Rydberg blockade on a ring of 14, at detuning Δ = 0

14 atoms are numbered around a ring, and first and second neighbours are blockaded. No such pair may be doubly excited. In units of half the Rabi frequency, H = −Σ σˣᵢ − Δk on the allowed configurations, where k counts excited atoms and Δ = 0. Bound the lowest energy E₀.

Bounds, including those on Hψ/ψ, ⟨k⟩ and the cliques' levels, are rounded outwards (lower ones down, upper ones up). Widths come from the printed bounds.

Keeping the blockade only inside the cliques {1,13,14}, {2,3,4}, {5,6}, {7,8,9}, {10,11,12} enlarges the space, which can only lower the energy. Each clique is then a superatom whose drive grows as √size, with lowest level −√3 > −1.733 and −√2 > −1.415, so E₀ ≥ −4×1.733 − 1.415 = −8.347.

Off-diagonal elements are ≤ 0, so E₀ ≥ min Hψ/ψ for any ψ > 0 (Barta). The N(k) configurations with k excitations leave at most F(k) atoms free to be excited. Take ψ = 0.53ᵏ. Then Hψ/ψ (last column) is lowest for an excited set that leaves the most free:
k | N | such a set | its free atoms | F | −k/0.53 − 0.53F ≥
0 | 1 | {} | {1…14} | 14 | −7.42
1 | 14 | {1} | {4…12} | 9 | −6.66
2 | 63 | {1,4} | {7…12} | 6 | −6.96
3 | 98 | {1,4,7} | {10,11,12} | 3 | −7.26
4 | 35 | {1,4,7,10} | {} | 0 | −7.55
So this ψ gives E₀ ≥ −7.55. From above, ψ = 0.5ᵏ weights the rows by N×0.25ᵏ ≈ 1, 3.50, 3.94, 1.53, 0.137. The unrounded weights give ⟨k⟩ ≥ 1.634, so E₀ ≤ −(2/0.5)⟨k⟩ ≤ −6.53.

Now let ψ be any function of k. Barta gives E₀ ≥ −7.01 if every ratio r(k) = ψ(k+1)/ψ(k) has F(k)r(k) ≤ 7.01 − k/r(k−1). Rounding each down:
  r(0) = 7.01/14 → 0.5
  r(1) = (7.01 − 1/0.5)/9 → 0.556
  r(2) = (7.01 − 2/0.556)/6 → 0.568
  r(3) = (7.01 − 3/0.568)/3 → 0.576
and finally 7.01 − 4/0.576 ≈ 0.066 ≥ 0. This is a tridiagonal eigenproblem with squared off-diagonals (k+1)F(k) = 14, 18, 18, 12. Rayleigh's upper bound replaces F(k) by its mean (k+1)N(k+1)/N(k), giving 14, 2²×63/14 ≈ 18.0, 3²×98/63 ≈ 14.0, 4²×35/98 ≈ 5.71.

Barta's and Rayleigh's bounds, each optimized separately, with parameters counted after symmetry and widths relative to the 6.573 that driving provably gains:
  ψ(k), from the two tridiagonal eigenvalues (4 parameters): [−7.0020, −6.5481], 6.9%
  × a factor per free atom (5 parameters): [−6.6634, −6.5713], 1.4%
  × pair factors at distance 2 in the blockade graph (6 parameters): [−6.6258, −6.5715], 0.83%
  eigenvector (all 211 configurations): [−6.5731, −6.5730]

Elsewhere ψ(k) gives [−2.83, −2.81] at Δ = −4, [−12.01, −10.96] at Δ = 2 and [−80.60, −80.28] at Δ = 20. For large Δ the ends approach −4Δ − 12/Δ and −4Δ − 5.71/Δ.